Temple's bound for an electron and 5 charges in a centred tetrahedron

Centre 1 (charge 3) is at the origin; centres 2–5 (charge −0.5) are 3 from the origin along (1,1,1), (1,−1,−1), (−1,1,−1) and (−1,−1,1). They are held fixed. An electron in ℝ³, at distances r₁, …, r₅ from them, has H = −½Δ − 3/r₁ + 0.5/r₂ + 0.5/r₃ + 0.5/r₄ + 0.5/r₅ in atomic units. We enclose its ground energy E from a trial function's mean ⟨H⟩ and variance σ².

Bounds are rounded outwards (lower ones down, upper ones up), and gaps come from the printed numbers. Each basis's ⟨H⟩ and Eckart's numerator are rounded up, and ρ and Eckart's denominator down.

The point group Td makes the sites within {2–5} equivalent. The distances, which the sums use unrounded, are
site | to 1 | to 2 | to 3 | to 4 | to 5 | others' charge/distance, summed | ⟨H⟩ in its 1s orbital
1 | 0 | 3 | 3 | 3 | 3 | −0.667 | −3.83
2 | 3 | 0 | 4.90 | 4.90 | 4.90 | 0.694 | –

The ground state has no node, so the group leaves it unchanged, and all trial functions below are invariant too. If ρ is at most the next level of that symmetry, then ⟨(H−E)(H−ρ)⟩ ≥ 0, so E ≥ ⟨H⟩ − σ²/(ρ − ⟨H⟩) once ⟨H⟩ < ρ. Birman–Schwinger with N Sturmian shells on each of the 5 sites and a bounded tail certifies these floors under the first three such levels:
N | lowest | second | third | time
2 | −4.50 | −0.880 | −0.501 | 30 ms
4 | −4.47 | −0.586 | −0.193 | 30 ms
6 | −4.23 | −0.576 | −0.124 | 60 ms
8 | −4.07 | −0.565 | −0.117 | 60 ms
12 | −3.94 | −0.538 | −0.116 | 0.2 s
19 | −3.870 | −0.5077 | −0.1136 | 3.0 s
So take ρ = −0.508.

As a first trial function u, add up
2e^(−0.8r₁²) + 10e^(−4r₁²) + 8e^(−25r₁²).
With T = −½Δ and V = T − H, normalized u has ⟨T⟩ = 4.67, ⟨V⟩ = 8.45, ‖Tu‖² = 77.6, 2⟨Tu,Vu⟩ = 188.5 and ⟨V²⟩ = 145.6. So ⟨H⟩ is in [−3.78, −3.77] and σ² = ‖Hu‖² − ⟨H⟩² ≈ 77.6 − 188.5 + 145.6 − 14.3, from unrounded integrals, is at most 20.6, which gives E ≥ −3.78 − 20.6/3.262 ≥ −10.1.

Now give each site Gaussians with exponents 0.2×2.5ʲ, j = 0–31 for s, 1–10 for p, 1–6 for d and 2–4 for f, and keep their combinations of that symmetry; the interval integrals take 5.6 s. Temple uses the Ritz vector, and Lehmann's bound is Temple's maximized over the basis, which grows in j or in angular momentum, whichever gives the smaller σ². The split is the percentage of σ² within 0.04 of a site, from 0.04 to 0.4, and beyond 0.4 (uncertified).
basis | size | ⟨H⟩ | σ² ≤ | split | Temple | Lehmann | its gap/(−E)
s, j≤3 | 8 | −3.398 | 20.1 | 38/54/8 | −10.36 | −4.16 | 20%
s, j≤6 | 14 | −3.820 | 15.2 | 87/13/<1 | −8.41 | −4.15 | 8.6%
s, j≤10 | 22 | −3.833 | 3.06 | 99/1/<1 | −4.76 | −4.08 | 6.4%
s, j≤15 | 32 | −3.8333 | 0.320 | 100/<1/<1 | −3.930 | −3.907 | 1.9%
s, j≤20 | 42 | −3.83332 | 0.0329 | 99/<1/1 | −3.8433 | −3.8428 | 0.25%
s, j≤25 | 52 | −3.83332 | 0.00358 | 93/1/6 | −3.8344 | −3.8344 | 0.028%
s, j≤31 | 64 | −3.833326 | 0.000486 | 47/8/45 | −3.83348 | −3.83347 | 0.0038%
sp, j≤31 | 74 | −3.833328 | 0.000475 | 48/8/44 | −3.83348 | −3.83347 | 0.0037%
spd, j≤31 | 80 | −3.833329 | 0.000485 | 48/9/43 | −3.83348 | −3.83347 | 0.0037%
spdf, j≤31 | 89 | −3.833330 | 0.000461 | 49/9/42 | −3.83347 | −3.83346 | 0.0034%
In the last row Temple's bound is 0.000461/3.33 ≈ 0.00014 under ⟨H⟩, and beats the Sturmian floor −3.870.

Raising the top exponent from 186265 to 1.8×10⁷ divides σ² by 9.7 and lifts Temple's bound by 0.087, while the unrounded ⟨H⟩ moves by 6×10⁻⁸. A missing cusp costs variance in proportion to (charge × ψ)² at the site. The best ψ has |ψ| = 2.9 at {1} and |ψ| = 0.00026 at {2–5}, which, counting every site, predicts shares of 100% and <1%; within 0.04 of the sites, the row s, j≤15 has 100% and <1%. In the row s, j≤3, Lehmann's vector cuts Temple's error, measured from −3.833330, 20-fold although only 14% of it is the wanted state; 86% is the last row's second Ritz state, at −0.472.

Leaving out some of the 89 functions moves the two unrounded bounds as follows:
left out | ⟨H⟩ rises by | Lehmann falls by
j>10 | 6.1×10⁻⁵ | 0.23
exponents up to 0.5 | 0.0044 | 0.00098
p | 9.1×10⁻⁷ | 1.3×10⁻⁶
d | 1.7×10⁻⁷ | 3.5×10⁻⁷
f | 1.3×10⁻⁶ | 2.7×10⁻⁶
those on {1} | 3.1 | 3.6
those on {2–5} | 1.9×10⁻⁶ | 2.6×10⁻⁶

With ρ = −0.88 from N = 2, Temple's last gap would be 0.00016 in place of 0.00014. Lehmann's method with two levels under ρ = −0.114 gives E ≥ −3.83345. Its floor for the second level of this symmetry, with the second Ritz value, puts that level in [−0.4812, −0.4719], which is [3.3521, 3.3616] above E. By Eckart's inequality, at most (⟨H⟩ − E)/(ρ − E) ≤ 0.00012/3.32 ≤ 3.7×10⁻⁵ of the last Ritz vector's squared norm lies outside the true state. Altogether −3.83345 ≤ E ≤ −3.83333.